Saturation field of competing exchange on a six-coordinated trigonal net, J = (0.5, 1, −1)

Spins 1/2 sit on an infinite six-coordinated trigonal net. Its 3D cell has three sites (A1 to A3), and A3(−1,0,1) is A3 shifted by (−1,0,1) cells. Each cell's nine bonds form three symmetry classes:
class 1, J₁ = 0.5: A1–A2, A1–A3(−1,0,1), A2–A3(−1,0,−1) (making chains)
class 2, J₂ = 1: A1–A2(0,1,1), A1–A3(0,1,0), A2–A3 (making chains)
class 3, J₃ = −1: A1–A1(1,1,0), A2–A2(0,1,0), A3–A3(1,0,0) (making chains)
H = Σ J Sᵢ·Sⱼ − h Σ Sᶻᵢ counts each bond once, with ħ = 1. Bound h*, the least h at which the fully polarized state is a ground state.

Bounds are rounded outwards (lower ones down, upper ones up). Gaps come from the printed bounds.

Let p₁, p₂, p₃ average the singlet projector Π = 1/4 − S·S by class, and n average ν = 1/2 − Sᶻ. A cell's energy exceeds the polarized state's by −1.5 p₁ − 3p₂ + 3p₃ + 3hn. Since 0 ≤ Πᵢⱼ ≤ νᵢ + νⱼ, and the antiferromagnetic couplings sum to 3 at A1, h* ≤ 3.

Give a magnon, or one flipped spin, the amplitudes u = 0, −1, 1 on A1, A2, A3 in every cell. A bond's Π is then (Δu)²/2, and by class Σ(Δu)² is 2 × 1² + 2² = 6, 2 × 1² + 2² = 6 and 0. So h* ≥ (0.5 × 6 + 6)/(2 × 2) = 9/4 = 2.25.

A search for compact bound states of two, three or four magnons found none that beats one magnon.

Spread the coefficients of −1.5 p₁ − 3p₂ + 3p₃ + 3hn over a cluster to make an operator W, perhaps with added terms whose weights cancel over equivalent places. If W ≥ 0, then summing its symmetry copies shows that no state lies below the polarized one, so h* ≤ h. Here are six of 50 clusters tried with tuned weights, each the best trade-off of bound and simplicity in its size range, except V, picked as a weaker contrast:
I, A1 with four of its six neighbours and one further site: A1, A3(0,1,0), A2(0,1,1), A2, A1(−1,−1,0), A2(0,1,0)
II, a pentagon with three of its 20 neighbours: A1, A2, A3, A3(−1,0,0), A1(−1,−1,0), A1(0,−1,0), A2(0,0,1), A2(0,1,1)
III, a hexagon with four of its 23 neighbours: A1, A3(0,1,0), A3(1,1,0), A1(1,0,0), A3(0,0,1), A3(−1,0,1), A2(1,1,1), A1(1,1,0), A2(1,1,0), A2(1,0,0)
IV, a pentagon with seven of its 20 neighbours: A1, A2, A3, A3(−1,0,0), A1(−1,−1,0), A1(0,−1,0), A2(0,0,1), A3(0,1,0), A2(0,1,0), A1(0,0,−1), A2(0,1,1), A2(0,−1,0)
V, a hexagon with six of its 23 neighbours: A1, A2, A2(0,−1,0), A1(0,−1,0), A2(0,0,1), A2(0,1,1), A3, A3(−1,0,0), A1(−1,−1,0), A1(1,0,0), A3(0,0,1), A1(0,−1,−1)
VI, a pentagon with eight of its 20 neighbours: A1, A2, A3, A3(−1,0,0), A1(−1,−1,0), A1(0,−1,0), A2(0,0,1), A3(0,1,0), A2(0,1,0), A1(0,0,−1), A2(0,1,1), A2(0,−1,0), A2(−1,0,0)
The table has the best h at which a search by Newton's method certified each, to 0.001, with the number of free weights in brackets.
cluster | sites | equal weights | tuned weights | added pair terms | added three-site terms | gap relative to 2.250 | seconds
I | 6 | 3.879 | 2.338 (8) | 2.338 (16) | 2.338 (20) | 3.9% | 1
II | 8 | 2.833 | 2.329 (14) | 2.258 (40) | 2.253 (84) | 0.13% | 3
III | 10 | 4.655 | 2.310 (19) | 2.254 (59) | 2.252 (115) | 0.089% | 13
IV | 12 | 2.926 | 2.278 (25) | not run | not run | 1.2% | 3
V | 12 | 3.029 | 2.310 (24) | not run | not run | 2.7% | 5
VI | 13 | 3.321 | 2.278 (27) | not run | not run | 1.2% | 15

At h = 2.34, number the sites of I from 1 to 6 and share out these weights evenly:
Π, class 1, total −1.5: −1.5 over 1–4
Π, class 2, total −3: −1.5 over 1–2; 0 over 1–3; −1.5 over 2–6
Π, class 3, total 3: 0 over 1–5; 3 over 4–6
ν, total 7.02: 2.42 over 1; 2.42 over 2; 0.001 over 3; 1.089 over 4; 0.001 over 5; 1.089 over 6
With 1 to 6 flipped spins, W's lowest levels are 0.0010, 0.0020, 0.0035, 0.15, 2.3, 7.0. Interval Cholesky factorization proves W ≥ 0.00099 outside the polarized state, where it vanishes, so h* ≤ 2.34. The table's 2.338 comes from a separate certificate at that h, with the weights tuned to seven decimals.

The best upper bound is the table's entry for III with added three-site terms, whose certificate isn't printed. So 2.250 ≤ h* ≤ 2.252. The two sides are only 0.002 apart.